Partition function of an Ising antiferromagnet on the complete bipartite graph K(3,6)

Spins σ = ±1 on sites a to i have H = −ΣJσσ′ over 18 bonds.
J = −1: ae, ag, ah, ai, bf, bg, ce, cg
J = −2: ad, af, bd, be, bh, bi, cd, cf, ch, ci
Bound ln Z at kT = 3.

Bounds are rounded outwards (lower ones down, upper ones up), and the gaps between them come from the printed numbers.

As a trial state, keep only the tree ad, bd, be, bh, bi, cd, cf, cg. Correlations multiply along it, with t₁ = tanh(1/3) = 0.3215 and t₂ = tanh(2/3) = 0.5828, so the other bonds' J⟨σσ⟩ are: ae via db, t₂³; af via dc, 2t₂³; ag via dc, t₁t₂²; ah via db, t₂³; ai via db, t₂³; bf via dc, t₂³; bg via dc, t₁t₂²; ce via db, t₂³; ch via db, 2t₂³; ci via db, 2t₂³. Gibbs–Bogoliubov adds (2t₁t₂² + 11t₂³)/T to 9 ln 2 + 7 ln cosh(2/3) + ln cosh(1/3), so ln Z ≥ 8.543. Retuning the tree's correlations gives 10.334, with cg moving most, to −0.76.

If a random tree contains each bond with probability ρ, then H is the mean of tree models with couplings J/ρ, and convexity bounds ln Z from above. With the three trees
af, bd, bf, bh, bi, cd, ce, cg
ad, ae, af, ai, be, bg, ch, ci
ad, ag, ah, be, bh, bi, cd, cf
equally likely, ln Z ≤ 9 ln 2 + (20/3) ln cosh(1) + (4/3) ln cosh(2) ≤ 10.897. Weighting all spanning trees by Π|J| makes ρ = |J| times the effective resistance: it runs from 103/339 on bf to 197/339 on be. The unrounded values give 10.820.

Any n sites can hold Σρ ≤ n − 1, and within that limit the best ρ evens out |J|/ρ. Taking the densest part each time, and then contracting it, gives the bonds among a, b, c, d, e, f, h, i, with Σ|J| = 25 for seven tree bonds; then ag, bg, cg, with Σ|J| = 3 for one tree bond. So ln Z ≤ 9 ln 2 + 7 ln cosh(25/21) + ln cosh(1) ≤ 10.773, whatever the signs.

Splitting Z by the relative signs of some spins merges them into one, which feels the sum of their fields. Each line bounds one branch's ln Z with its own best ρ, after any constant ΣJσσ′/T among the merged spins.
b = c: field −4d − 3e − 3f − 2g − 4h − 4i; 8 ln 2 + 5 ln cosh(7/5) + ln cosh(4/3) + ln cosh(1) ≤ 10.516
b = −c: field −e + f; 8 ln 2 + 2 ln cosh(2/3) + 2 ln cosh(1/2) + 3 ln cosh(1/3) ≤ 6.365
b = c = a: field −6d − 4e − 5f − 3g − 5h − 5i; 7 ln 2 + ln cosh(2) + 3 ln cosh(5/3) + ln cosh(4/3) + ln cosh(1) ≤ 10.3439
b = c = −a: field −2d − 2e − f − g − 3h − 3i; 7 ln 2 + 2 ln cosh(1) + 2 ln cosh(2/3) + 2 ln cosh(1/3) ≤ 6.2437
b = −c = a: field −2d − 2e − f − g − h − i; 7 ln 2 + 2 ln cosh(2/3) + 4 ln cosh(1/3) ≤ 5.4853
b = −c = −a: field 2d + 3f + g + h + i; 7 ln 2 + ln cosh(1) + ln cosh(2/3) + 3 ln cosh(1/3) ≤ 5.6570
The table sums Z over the branches, giving each its own retuned tree for the lower bound. The spins are picked greedily for the upper bound, in an untimed search. Gaps are relative to ln Z − 9 ln 2, which by enumeration is 4.139.
spins merged | ln Z ≥ | ln Z ≤ | gap | time
bc | 10.367 | 10.532 | 4.0% | 0.04 s
bca | 10.376 | 10.377 | 0.024% | 0.01 s

Of 45 rings of 4 bonds, none is frustrated. Enumeration gives the levels −28 (×2), −22 (×2), −20 (×2), −18 (×6), … and ln Z = 10.377. Bethe's choice ρ = 1 gives 8.750, which the bounds already show to be too low. At other temperatures, without branching, ln Z is bounded as follows.
T | tree ≥ | exact | reweighted ≤
12 | 6.34 | 6.42 | 6.58
6 | 6.79 | 7.09 | 7.54
3/2 | 19.38 | 19.39 | 19.44
3/4 | 38.02 | 38.03 | 38.03